Weighted clusters for the spin-1/2 ring-exchange model on a bond-depleted face-centred cubic lattice, J = (1, 0.8, 0.5, 1), K = 0.3

Spins 1/2 sit on an infinite face-centred cubic lattice with 1/6 of its bonds removed. Its 3D cell has four sites (A1, A2, B1, B2), and A2(−1,0,0) is A2 shifted by (−1,0,0) cells. Each cell's 20 bonds form four symmetry classes:
class 1, J₁ = 1: A1–A2, A1–A2(−1,0,0), A1–A2(0,1,0), A1–A2(−1,1,0) (making sheets)
class 2, J₂ = 0.8: A1–B1, A1–B1(1,0,0), A1–B1(0,1,0), A1–B1(1,1,0), A2–B2, A2–B2(1,0,0), A2–B2(0,1,0), A2–B2(1,1,0) (making sheets)
class 3, J₃ = 0.5: B1–B2(0,0,−1), B1–B2(−1,0,−1), B1–B2(0,1,−1), B1–B2(−1,1,−1) (making sheets)
class 4, J₄ = 1: A1–A1(1,0,0), A1–A1(0,1,0), A2–A2(1,0,0), A2–A2(0,1,0) (making sheets)
H = Σ J Sᵢ·Sⱼ + K Σ R counts each bond once, with K = 0.3 and ħ = 1. Each cell has a term R on the rings A1–A1(0,1,0)–A1(1,1,0)–A1(1,0,0) and A2–A2(0,1,0)–A2(1,1,0)–A2(1,0,0). It is the cyclic permutation of the four spins plus its inverse. Bound the ground-state energy per site, e.

Bounds are rounded outwards (lower ones down, upper ones up). Unless stated otherwise, gaps and percentages come from the printed numbers.

Let c₁, c₂, c₃, c₄ be the means of ⟨S·S⟩ over each class and r that of ⟨R⟩ over the rings. Then e = c₁ + 1.6 c₂ + 0.5 c₃ + c₄ + 0.15 r. One bond has S·S = −3/4, 1/4 at total spin 0, 1, with levels −0.75, 0.25 in classes 1 and 4; −0.6, 0.2 in class 2; −0.375, 0.125 in class 3. R lies between −2 and 2. Term by term, e ≥ −2 × 0.75 − (5/2) × 0.6 − 0.375 = −3.3750.

Any state bounds e from above. These repeat a unit along the given cell vectors, perhaps with commuting or disjoint gates on top, so that interval arithmetic can evaluate them on the infinite lattice.
optimized unit | repeated by | e ≤
eight unentangled spins | (1,1,0) (1,0,−1) (1,−1,0) | −0.4937
one 16-site cluster | (2,0,0) (1,1,−1) (0,2,0) | −0.5924
one 16-site cluster joined by four 4-site gates | (2,0,0) (1,0,−1) (0,2,0) | −0.6275

For Anderson's cluster bound, spread one cell's total couplings, 4 for c₁, 6.4 for c₂, 2 for c₃, 4 for c₄ and 0.6 for r, over the matching terms in a cluster, to make an operator W. Averaged over its symmetry copies, ⟨W⟩ = 4e in the ground state, so e ≥ λ/4 for its lowest eigenvalue λ. The weights can be tuned, and other terms added with weights that cancel over equivalent places, since neither changes that average. These are five of 38 clusters tried with tuned weights, each the best trade-off of bound and simplicity in its size range, except IV, picked as a weaker contrast:
I, a square with five of its 23 neighbours: A1, B1, B2(0,0,−1), B1(1,0,0), A1(0,−1,0), A2, A2(−1,0,0), A2(0,1,0), A2(−1,1,0)
II, a square with seven of its 23 neighbours: A1, B1, B2(0,0,−1), B1(1,0,0), A1(0,−1,0), A2, A2(−1,0,0), A1(1,−1,0), A1(−1,−1,0), A1(1,0,0), A1(−1,0,0)
III, a square with nine of its 23 neighbours: A1, B1, B2(0,0,−1), B1(1,0,0), A1(0,−1,0), A2, A2(−1,0,0), A1(1,−1,0), A1(−1,−1,0), A1(1,0,0), A1(−1,0,0), B1(0,−1,0), B1(1,−1,0)
IV, B1 with its eight neighbours and four further sites: B1, A1, A1(−1,0,0), A1(0,−1,0), A1(−1,−1,0), B2(0,0,−1), B2(−1,0,−1), B2(0,1,−1), B2(−1,1,−1), A2, A2(−2,0,0), A2(−1,1,0), A2(−1,−1,0)
V, a square with twelve of its 22 neighbours: A1, B1, B2(0,1,−1), B1(1,1,0), A2(−1,0,0), A2(0,1,0), A2, A2(−1,1,0), B1(1,0,0), B1(0,1,0), A1(1,0,0), A1(−1,0,0), A1(0,1,0), A1(0,−1,0), A1(1,1,0), A1(−1,−1,0)

The table has certified lower bounds on e, with the number of free weights in brackets. The gap is from a row's best bound to the best trial state's energy, relative to 0.6650, that state's depth below the infinite-temperature energy 0.0375.
cluster | sites | bonds by class | equal weights | tuned weights | added pair terms | added four-site terms | gap | seconds
I | 9 | 6+4+2+5 | −1.4817 | −1.1969 (6) | −1.1962 (7) | −1.1921 (32) | 85% | 0.2
II | 11 | 8+8+2+8 | −1.0896 | −1.0345 (10) | −1.0288 (15) | not run | 60% | 0.2
III | 13 | 8+12+4+8 | −1.0629 | −0.9740 (13) | −0.9674 (24) | not run | 51% | 1
IV | 13 | 8+4+4+4 | −1.1917 | none free | −1.1914 (1) | none free | 85% | 0.3
V | 16 | 14+14+4+12 | −1.1040 | −0.9139 (12) | −0.8954 (25) | not run | 40% | 20
On V, tuned weights close 40% of the gap from −1.1040 and added pair terms 3.9%. The 11 sites of II beat the 13 of IV by 0.1626.

Number the sites of V from 1 to 16. Each row's terms share its weight evenly.
for | terms | equal weight | mean in a ground state of that W | tuned weight
c₁ | 1–5, 1–6 | 4/7 | −0.144 | 1.25
c₁ | 1–7, 1–8 | 4/7 | −0.108 | 1.34
c₁ | 5–12, 5–14, 6–11, 6–13 | 8/7 | −0.077 | 0.73
c₁ | 5–16, 6–15 | 4/7 | −0.019 | −0.04
c₁ | 7–11, 7–14, 8–12, 8–13 | 8/7 | −0.139 | 0.72
c₂ | 1–2, 1–4 | 32/35 | −0.305 | 1.74
c₂ | 1–9, 1–10 | 32/35 | −0.271 | 2.14
c₂ | 2–12, 2–14, 4–11, 4–13 | 64/35 | −0.257 | 1
c₂ | 2–16, 4–15 | 32/35 | 0.068 | −0.04
c₂ | 9–11, 9–14, 10–12, 10–13 | 64/35 | −0.257 | 1.56
c₃ | 2–3, 3–4 | 1 | −0.362 | 0.98
c₃ | 3–9, 3–10 | 1 | −0.363 | 1.02
c₄ | 1–11, 1–12, 1–13, 1–14 | 4/3 | 0.038 | 4.59
c₄ | 5–7, 5–8, 6–7, 6–8 | 4/3 | −0.245 | 0.54
c₄ | 11–15, 12–16, 13–15, 14–16 | 4/3 | −0.454 | −1.13
r | 1–13–15–11, 16–12–1–14 | 0.4 | −1.538 | 0.6
r | 5–8–6–7 | 0.2 | −1.944 | 0
Equal weights let c₂ be −0.305 on 1–2 but 0.068 on the equivalent 2–16. Tuning gives these two terms the weights 0.87 and −0.020, and both means become −0.163 in a mixture of the tuned W's lowest states. For total Sᶻ = 0, 1, 2, 3, 4, W's lowest levels are −3.6572, −3.6572, −3.6541, −3.6541, −3.6541, and no other sector goes below the least of them. With these rounded weights, interval Cholesky factorization proves W ≥ −3.6572, so e ≥ −0.9143. The table's −0.9139 comes from a separate certificate, with the weights tuned to seven decimals.

That optimum still tells apart operators that the lattice makes equivalent. Added terms equalize the sets (a), (b) and (c) in turn, each the best of up to four tried, using eight of the 13 further free weights.
set | added terms | mean just before its turn | weight
(a) | S·S on 1–15, 1–16 | 0.173 | −0.368
(a) | S·S on 5–6 | 0.225 | 0.096
(a) | S·S on 7–8 | 0.205 | 0.141
(a) | S·S on 11–13, 12–14 | 0.214 | 0.502
(a) | S·S on 11–14, 12–13 | 0.107 | −0.371
(b) | S·S on 5–11, 5–13, 6–12, 6–14 | −0.028 | −0.118
(b) | S·S on 7–12, 7–13, 8–11, 8–14 | 0.065 | 0.357
(b) | S·S on 7–15, 7–16, 8–15, 8–16 | −0.050 | −0.239
(c) | S·S on 2–11, 2–13, 4–12, 4–14 | −0.067 | 0.354
(c) | S·S on 9–12, 9–13, 10–11, 10–14 | −0.078 | 0.089
(c) | S·S on 9–15, 9–16, 10–15, 10–16 | −0.142 | −0.443
The 17 earlier weights are now 1.255, 1.426, 0.863, −0.069, 0.525, 1.853, 1.869, 1.284, 0.282, 1.112, 1.076, 0.924, 4.577, 0.516, −1.093, 0.589, 0.011. With this rounding, W ≥ −3.5822, so e ≥ −0.8956, a gain of 0.0187. With unrounded weights, the three steps bring 42%, 33% and 25% of the gain. The table's −0.8954 comes from a separate certificate, with all 25 free weights tuned to seven decimals.

The best lower bound is the table's entry for V with added pair terms, whose certificate isn't printed. So −0.8954 ≤ e ≤ −0.6275, which is 0.1338 to 0.4017 below the unentangled state's −0.4937. Diagonalizing 20 sites with periods (2,−1,0) (1,2,0) (0,0,1) gives an uncertified −0.7576.
uncertified mean | optimum of cluster V | best trial state | difference × coefficient in e
c₁ | −0.0883 | −0.0928 | −0.0045
c₂ | −0.1600 | −0.1551 | 0.0078
c₃ | −0.3626 | −0.2655 | 0.0486
c₄ | −0.1838 | −0.1278 | 0.0560
r | −1.2391 | −0.1738 | 0.1598
The last column adds up to 0.2677, which differs from cluster V's gap of 0.2679 owing to rounding.

Retuning cluster III, without added terms, at other values of K gives these bounds, beside some of its uncertified means:
K | e ≥ | r
−0.3 | −1.0934 | 1.91
−0.1 | −0.9073 | 1.79
0.1 | −0.8586 | −0.85
0.5 | −1.1094 | −1.40
0.7 | −1.2542 | −1.50
1.1 | −1.5708 | −1.66
Used as a trial state at another K, the original ground state has energy e + (0.5 r)(K − 0.3), which can't be below that row's bound. Since e ≤ −0.6275, K = −0.1 gives r ≤ (−0.9073 + 0.6275)/(−0.2) ≤ 1.399.